Casimir inequalities for a spin-(½, 1) Heisenberg strip with two sites, one triangle and one square per cell

Each cell n ∈ ℤ has spins aₙ and bₙ of lengths ½ and 1 (ħ = 1), and

H = Σₙ [aₙ·bₙ + aₙ·aₙ₊₁ + aₙ·bₙ₊₁ + bₙ·aₙ₊₂].

Bound the ground-state energy per cell, e, in exact rationals by adding angular momenta.

Bounds and percentage ranges are rounded outwards (lower ends down, upper ends up), but a fraction's decimal after ≈ is rounded to the nearest. The gap and percentages come from the printed bounds.

Averaged over n, let x = ⟨aₙ·bₙ⟩, y = ⟨aₙ·aₙ₊₁⟩, z = ⟨aₙ·bₙ₊₁⟩ and u = ⟨bₙ·aₙ₊₂⟩, so that e = x + y + z + u. A block here is two groups of spins, with one coupling inside each and one between them. The pairs in a group of total length A add up to [A(A + 1) − Σs(s + 1)]/2, and groups of lengths A ≥ B have a scalar product in [−B(A + 1), AB]. A block's lowest level is a linear inequality on the means, and a linear program combines these.

Single bonds give x ≥ −1, y ≥ −3/4, z ≥ −1 and u ≥ −1, so e ≥ −1 − 3/4 − 1 − 1 = −15/4 = −3.75.

Blocks of three spins:
- With a₁ + a₂ of length 0 or 1, b₂·(a₁ + a₂) + 2 a₁·a₂ is at least 0 − 3/2 = −3/2 or −2 + 1/2 = −3/2, so x + 2y + z ≥ −3/2 (the last optimum had −7/2).
- a₃·(b₁ + b₃) ≥ −½×(2 + 1), so x + u ≥ −3/2 (was −2).
- a₃·(b₁ + b₄) ≥ −½×(2 + 1), so z + u ≥ −3/2 (was −2).
Then e = (1/2)(x + 2y + z) + (1/2)(x + u) + (1/2)(z + u) ≥ −3/4 − 3/4 − 3/4 = −9/4 = −2.25. An optimal point is x = −1/2, y = −1/4, z = −1/2, u = −1. Such blocks of four, five or six gain nothing in x, y, z and u alone.

Bring in the uncoupled p = ⟨bₙ·aₙ₊₁⟩ and q = ⟨bₙ·bₙ₊₂⟩, which must cancel in the end:
- With b₁ + a₂ + b₃ of length ½, 3/2 or 5/2, 5 a₃·(b₁ + a₂ + b₃) + b₁·a₂ + b₁·b₃ + a₂·b₃ is at least −15/4 − 2 = −23/4, −25/4 − 1/2 = −27/4 or −35/4 + 2 = −27/4, so 5x + 5y + z + 5u + p + q ≥ −27/4.
- a₃·(b₁ + b₃ + b₄) ≥ −½×(3 + 1), so x + z + u ≥ −2.
- With a₂ + b₃ of length ½ or 3/2, −3 b₁·(a₂ + b₃) + 2 a₂·b₃ is at least −3/2 − 2 = −7/2 or −9/2 + 1 = −7/2, so 2z − 3p − 3q ≥ −7/2.
Then e = (2/7)(x + 2y + z) + (3/35)(5x + 5y + z + 5u + p + q) + (2/7)(x + z + u) + (2/7)(z + u) + (1/35)(2z − 3p − 3q) ≥ −3/7 − 81/140 − 4/7 − 3/7 − 1/10 = −59/28 ≈ −2.1071. An optimal point is x = −1/2, y = −3/28, z = −11/14, u = −5/7, p = 1/14, q = 4/7.

Bring in the uncoupled r = ⟨bₙ·bₙ₊₁⟩ and t = ⟨bₙ·bₙ₊₃⟩, which must cancel in the end:
- With a₂ + a₃ of length 0 or 1, (b₁ + b₃)·(a₂ + a₃) + 3 a₂·a₃ is at least 0 − 9/4 = −9/4 or −3 + 3/4 = −9/4, so x + 3y + z + u + p ≥ −9/4.
- With b₁ + b₃ + b₄ of length 0, 1, 2 or 3, 6 a₃·(b₁ + b₃ + b₄) + b₁·b₃ + b₁·b₄ + b₃·b₄ is at least 0 − 3 = −3, −6 − 2 = −8, −9 + 0 = −9 or −12 + 3 = −9, so 6x + 6z + 6u + q + r + t ≥ −9.
- a₃·(b₁ + a₂ + a₄ + b₄) ≥ −½×(3 + 1), so 2y + z + u ≥ −2.
- With b₁ + a₃ of length ½ or 3/2, −3 b₂·(b₁ + a₃) + 2 b₁·a₃ is at least −3/2 − 2 = −7/2 or −9/2 + 1 = −7/2, so 2u − 3p − 3r ≥ −7/2.
- b₁·b₄ ≤ 1×1, so t ≤ 1.
Then e = (10/97)(x + 2y + z) + (18/97)(x + 3y + z + u + p) + (3/97)(5x + 5y + z + 5u + p + q) + (9/97)(6x + 6z + 6u + q + r + t) + (4/97)(2y + z + u) + (4/97)(2z − 3p − 3q) + (3/97)(2u − 3p − 3r) − (9/97)t ≥ −15/97 − 81/194 − 81/388 − 81/97 − 8/97 − 14/97 − 21/194 − 9/97 = −793/388 ≈ −2.0438. An optimal point is x = −29/97, y = −99/388, z = −67/97, u = −155/194, p = 59/194, q = 39/97, r = 32/97, t = 1.

All two-group blocks of up to six among seven consecutive spins (ordered a₁, b₁, a₂, …), with 12 unknowns, give e ≥ −1.8532 from 12 inequalities, a separate certificate that is not printed. The uncoupled p, q, r and t were picked with hindsight, by trying subsets of the means in this program's certificate.

From above, take products of blocks in which two groups at full length are coupled to their least total spin. The projection theorem gives the moments, and a bond between blocks has their product. Periods of 1, 2, 3 and 4 cells were searched.
- Single spins, repeated every cell: point a₁ up and b₁ down. Then x = −1/2, y = 1/4, z = −1/2 and u = −1/2, so e ≤ −5/4 = −1.25.
- Pairs: nothing lower was found.
- Up to four spins, repeated every two cells: couple b₂ + b₃ (spin 2) with a₂ to total spin 3/2, pointing down, so that, for example, ⟨a₂·b₂⟩ = −3/4, ⟨bᶻ₂⟩ = −9/10 and ⟨aᶻ₂⟩ = 3/10; point a₁ up. Then x = (−9/20 − 3/4)/2 = −3/5, y = 3/20, z = (−9/20 − 3/4)/2 = −3/5 and u = (−9/20 − 27/100)/2 = −9/25, so e ≤ −141/100 = −1.41.

Numerically, locally translation-invariant density matrices on 9 spins certify e ≥ −1.783 (2 s for the best cluster tried), and a matrix-product state of bond dimension 32 certifies e ≤ −1.742 (0.9 s). The gap between the rational bounds −1.8532 (from all two-group blocks) and −141/100 is 0.443, about 25% of |e| ≈ 1.742. By the numerical bounds, the rational lower bound's own error is 15 to 26% of that gap.

The matrix-product state has x = −0.603, y = 0.144, z = −0.607, u = −0.677, p = −0.292, q = 0.820, r = 0.779 and t = 0.831 (uncertified). Its excess over −793/388 is the sum of each inequality's slack times its multiplier:

inequality | slack | multiplier | product
x + 2y + z ≥ −3/2 | 0.578 | 10/97 | 0.060
x + 3y + z + u + p ≥ −9/4 | 0.503 | 18/97 | 0.093
5x + 5y + z + 5u + p + q ≥ −27/4 | 0.991 | 3/97 | 0.031
6x + 6z + 6u + q + r + t ≥ −9 | 0.108 | 9/97 | 0.010
2y + z + u ≥ −2 | 1.004 | 4/97 | 0.041
2z − 3p − 3q ≥ −7/2 | 0.702 | 4/97 | 0.029
2u − 3p − 3r ≥ −7/2 | 0.685 | 3/97 | 0.021
t ≤ 1 | 0.169 | 9/97 | 0.016

These products, from the rounded means, add up to 0.301.

With coupling J on the u bonds, e = x + y + z + Ju. Keep to coupled pairs. Other blocks then matter too:
- a₁·(b₁ + b₂) ≥ −½×(2 + 1), so x + z ≥ −3/2.

J | optimal x, y, z, u | e ≥
0 to 1/2 | −5/8, 0, −7/8, −1/2 | −3/2 − (1/2)J
1/2 to 4 | −1/2, −1/4, −1/2, −1 | −5/4 − J